Density-matrix bounds for BeOH as Be–O–H bends, (5e, 5o)

The model geometry is linear, with these bond lengths in Å: Be–O 1.40; O–H 0.95. From there the angle Be–O–H is set to θ = 90°, 105°, 120°, 135°, 150°, 165° and 180°. At each point H is the Coulomb Hamiltonian of 5 electrons in the 5 natural orbitals of a ²A′ CASSCF/cc-pVDZ solution, with 4 inner orbitals (4 a′) kept full. This finite model is defined by its integrals in double precision, and its lower bounds say nothing about the continuum.

Orbitals at 165° (Cs labels; main atomic weights; outer means beyond the valence shells):
1 (a″): O 2pπ
2 (a′): O 2p
3 (a′): on Be; Be 2s 76%, Be 2p 21%
4 (a″), 5 (a′): partly outer O p

E(θ) is H's lowest doublet eigenvalue, in millihartree (mEh) from −90.101 hartree. The correlation energy will mean its depth below Φ, the high-spin determinant of these orbitals with most weight in that state. How do the lower bounds hold up along this path, and what do they prove about its shape?

Energy bounds are rounded outwards (lower ones down, upper ones up). The gaps and percentages that follow come from the printed numbers.

⟨H⟩ is linear in the one- and two-electron density matrices (the moments), so its minimum under conditions that every state obeys is a lower bound, here certified in interval arithmetic. The minimizing moments are called the optimum. With annihilators a, occupations n = a†a and their total N, ⟨B†B⟩ ≥ 0 for any linear combination B of monomials aa (D), a†a† (Q) or a†a (G). For aaa (T1) or a†aa (T2), the three-electron terms cancel in ⟨B†B + BB†⟩ ≥ 0. With S_z = S = 1/2, the sum rules are ⟨X(N↑ − 3)⟩ = ⟨X(N↓ − 2)⟩ = ⟨XS₊⟩ = 0 for X = 1 or a†a.

Full CI gives the trial state Ψ (²A′), which is numerically exact, so the gaps below are the lower bounds' own slack.
θ | natural occupations | weight of Φ | correlation energy | E ≤
90° | 1.98 1.98 1.00 0.02 0.02 | 0.98 | 48.3 | −33.679
105° | 1.98 1.98 1.00 0.02 0.02 | 0.98 | 48.2 | −42.872
120° | 1.98 1.98 1.00 0.02 0.02 | 0.98 | 48.4 | −47.428
135° | 1.98 1.98 1.00 0.02 0.02 | 0.98 | 48.6 | −49.041
150° | 1.98 1.98 1.00 0.02 0.02 | 0.98 | 48.7 | −49.026
165° | 1.98 1.98 1.00 0.02 0.02 | 0.98 | 48.6 | −48.441
180° | 1.98 1.98 1.00 0.02 0.02 | 0.98 | 48.4 | −47.981

Lower bounds, with each gap as a share of the correlation energy:
θ | DQ | DQG | DQG+T1 | DQG+T1+T2
90° | −143.6 (228%) | −34.420 (1.5%) | −34.072 (0.81%) | −33.742 (0.13%)
105° | −153.9 (230%) | −43.585 (1.5%) | −43.278 (0.84%) | −42.944 (0.15%)
120° | −159.7 (232%) | −48.118 (1.4%) | −47.850 (0.87%) | −47.514 (0.18%)
135° | −162.6 (234%) | −49.717 (1.4%) | −49.479 (0.90%) | −49.140 (0.20%)
150° | −163.5 (235%) | −49.698 (1.4%) | −49.479 (0.93%) | −49.138 (0.23%)
165° | −163.5 (237%) | −49.106 (1.4%) | −48.904 (0.95%) | −48.561 (0.25%)
180° | −163.4 (238%) | −48.631 (1.3%) | −48.454 (0.98%) | −48.106 (0.26%)
mean seconds | 0.07 | 0.2 | 0.2 | 1.0

Next is the DQG optimum, uncertified. An eigenvalue is the least value of a condition's mean square over B with coefficients of norm 1 (– if above −10⁻⁵).
θ | DQG gap | largest difference from Ψ's occupations | T1 eigenvalue | T2 eigenvalue | gap closed by T1
90° | 0.741 | 0.0010 | −0.00061 | −0.0010 | 47%
105° | 0.713 | 0.0009 | −0.00055 | −0.00092 | 43%
120° | 0.690 | 0.0009 | −0.00045 | −0.00078 | 39%
135° | 0.676 | 0.0009 | −0.00037 | −0.00064 | 35%
150° | 0.672 | 0.0009 | −0.00029 | −0.00052 | 33%
165° | 0.665 | 0.0008 | −0.00027 | −0.00048 | 30%
180° | 0.650 | 0.0008 | −0.00034 | −0.00054 | 27%

At 90°, where the DQG gap is largest in mEh, Ψ has the leading weights |22100⟩ 0.980, |11111⟩ 0.0078, |20120⟩ 0.0066 (digits are occupations of that point's natural orbitals, in order). The DQG optimum violates T1, for example on orbitals 1 [on O], 2 [O 2pπ], 4 [partly outer O p] and 5 [partly outer]. Take B₁ = a₅↑a₂↑a₁↓ and B₂ = a₄↑a₂↓a₂↑ (braces are anticommutators).
rounded mean of | Ψ | DQG
{B₁†, B₁} = n₁↓n₂↑n₅↑ + (1−n₁↓)(1−n₂↑)(1−n₅↑) = 1 − n₁↓ − n₂↑ − n₅↑ + n₁↓n₂↑ + n₁↓n₅↑ + n₂↑n₅↑ | 0.00537 | 0.00578
{B₂†, B₂} = n₂↑n₂↓n₄↑ + (1−n₂↑)(1−n₂↓)(1−n₄↑) | 0.00029 | −0.00003
{B₁†, B₂} = −[n₂↑ + (1−n₂↑)]a†₁↓a†₅↑a₄↑a₂↓ = −a†₁↓a†₅↑a₄↑a₂↓ | −0.00118 | −0.00142
The last column's −0.00003 for B₂ is already impossible, and the cross term makes it worse. For B = B₁ + 3B₂, ⟨B†B + BB†⟩ = 0.00578 − 9×0.00003 − 6×0.00142 = −0.00301, against 0.00090 in Ψ. Alone, this 2×2 block gives E ≥ −34.404, closing 2.2% of the gap.

At 165°, Ψ has the leading weights |22100⟩ 0.979, |11111⟩ 0.0088, |02120⟩ 0.0056. The DQG optimum violates T1, for example on orbitals 1 [O 2pπ], 2 [O 2p] and 4, 5 [partly outer O p]. Take B₁ = a₅↓a₂↑a₁↑ and B₂ = a₄↑a₁↓a₁↑.
rounded mean of | Ψ | DQG
{B₁†, B₁} = n₁↑n₂↑n₅↓ + (1−n₁↑)(1−n₂↑)(1−n₅↓) = 1 − n₁↑ − n₂↑ − n₅↓ + n₁↑n₂↑ + n₁↑n₅↓ + n₂↑n₅↓ | 0.00306 | 0.00289
{B₂†, B₂} = n₁↑n₁↓n₄↑ + (1−n₁↑)(1−n₁↓)(1−n₄↑) | 0.00020 | −0.00004
{B₁†, B₂} = [n₁↑ + (1−n₁↑)]a†₂↑a†₅↓a₄↑a₁↓ = a†₂↑a†₅↓a₄↑a₁↓ | −0.00077 | −0.00068
The last column's −0.00004 for B₂ is already impossible, and the cross term makes it worse. For B = B₁ + 3B₂, ⟨B†B + BB†⟩ = 0.00289 − 9×0.00004 − 6×0.00068 = −0.00155, against 0.00024 in Ψ. Alone, this 2×2 block gives E ≥ −49.101, closing 0.8% of the gap.

That optimum also violates T2, for example on orbitals 1 [O 2pπ], 2 [O 2p] and 4, 5 [partly outer O p]. Take B₁ = a†₅↓a₅↑a₄↑ and B₂ = a†₁↓a₅↑a₂↑.
rounded mean of | Ψ | DQG
{B₁†, B₁} = n₄↑n₅↑(1−n₅↓) + (1−n₄↑)(1−n₅↑)n₅↓ = n₅↓ + n₄↑n₅↑ − n₄↑n₅↓ − n₅↑n₅↓ | 0.00308 | 0.00297
{B₂†, B₂} = (1−n₁↓)n₂↑n₅↑ + n₁↓(1−n₂↑)(1−n₅↑) | 0.00022 | −0.00001
{B₁†, B₂} = [n₅↑ + (1−n₅↑)]a†₁↓a†₄↑a₅↓a₂↑ = a†₁↓a†₄↑a₅↓a₂↑ | −0.00077 | −0.00068
The last column's −0.00001 for B₂ is already impossible, and the cross term makes it worse. For B = B₁ + 3B₂, ⟨B†B + BB†⟩ = 0.00297 − 9×0.00001 − 6×0.00068 = −0.00120, against 0.00044 in Ψ. Alone, this 2×2 block gives E ≥ −49.104, closing 0.3% of the gap.

At 180°, Ψ has the leading weights |22100⟩ 0.979, |11111⟩ 0.0090, |20120⟩ 0.0056. The DQG optimum violates T1, for example on orbitals 1, 2 [O 2pπ] and 4, 5 [partly outer O p]. Take B₁ = a₄↑a₂↓a₁↓ and B₂ = a₅↓a₁↓a₁↑.
rounded mean of | Ψ | DQG
{B₁†, B₁} = n₁↓n₂↓n₄↑ + (1−n₁↓)(1−n₂↓)(1−n₄↑) = 1 − n₁↓ − n₂↓ − n₄↑ + n₁↓n₂↓ + n₁↓n₄↑ + n₂↓n₄↑ | 0.00322 | 0.00309
{B₂†, B₂} = n₁↑n₁↓n₅↓ + (1−n₁↑)(1−n₁↓)(1−n₅↓) | 0.00019 | −0.00002
{B₁†, B₂} = −[n₁↓ + (1−n₁↓)]a†₂↓a†₄↑a₅↓a₁↑ = −a†₂↓a†₄↑a₅↓a₁↑ | −0.00078 | −0.00068
The last column's −0.00002 for B₂ is already impossible, and the cross term makes it worse. For B = B₁ + 3B₂, ⟨B†B + BB†⟩ = 0.00309 − 9×0.00002 − 6×0.00068 = −0.00117, against 0.00025 in Ψ. Alone, this 2×2 block, the better of two tried, gives E ≥ −48.627, closing 0.6% of the gap.

One point's lower bound and another's upper bound enclose E(180°) − E(135°), which the trial energies put at 1.06.
conditions | at least | at most | width over that
DQG | −48.631 − (−49.041) = 0.41 | −47.981 − (−49.717) = 1.736 | 125%
DQG+T1 | −48.454 − (−49.041) = 0.587 | −47.981 − (−49.479) = 1.498 | 86%
DQG+T1+T2 | −48.106 − (−49.041) = 0.935 | −47.981 − (−49.140) = 1.159 | 21%
Even the last rung cannot show that 135° is lower than 150°.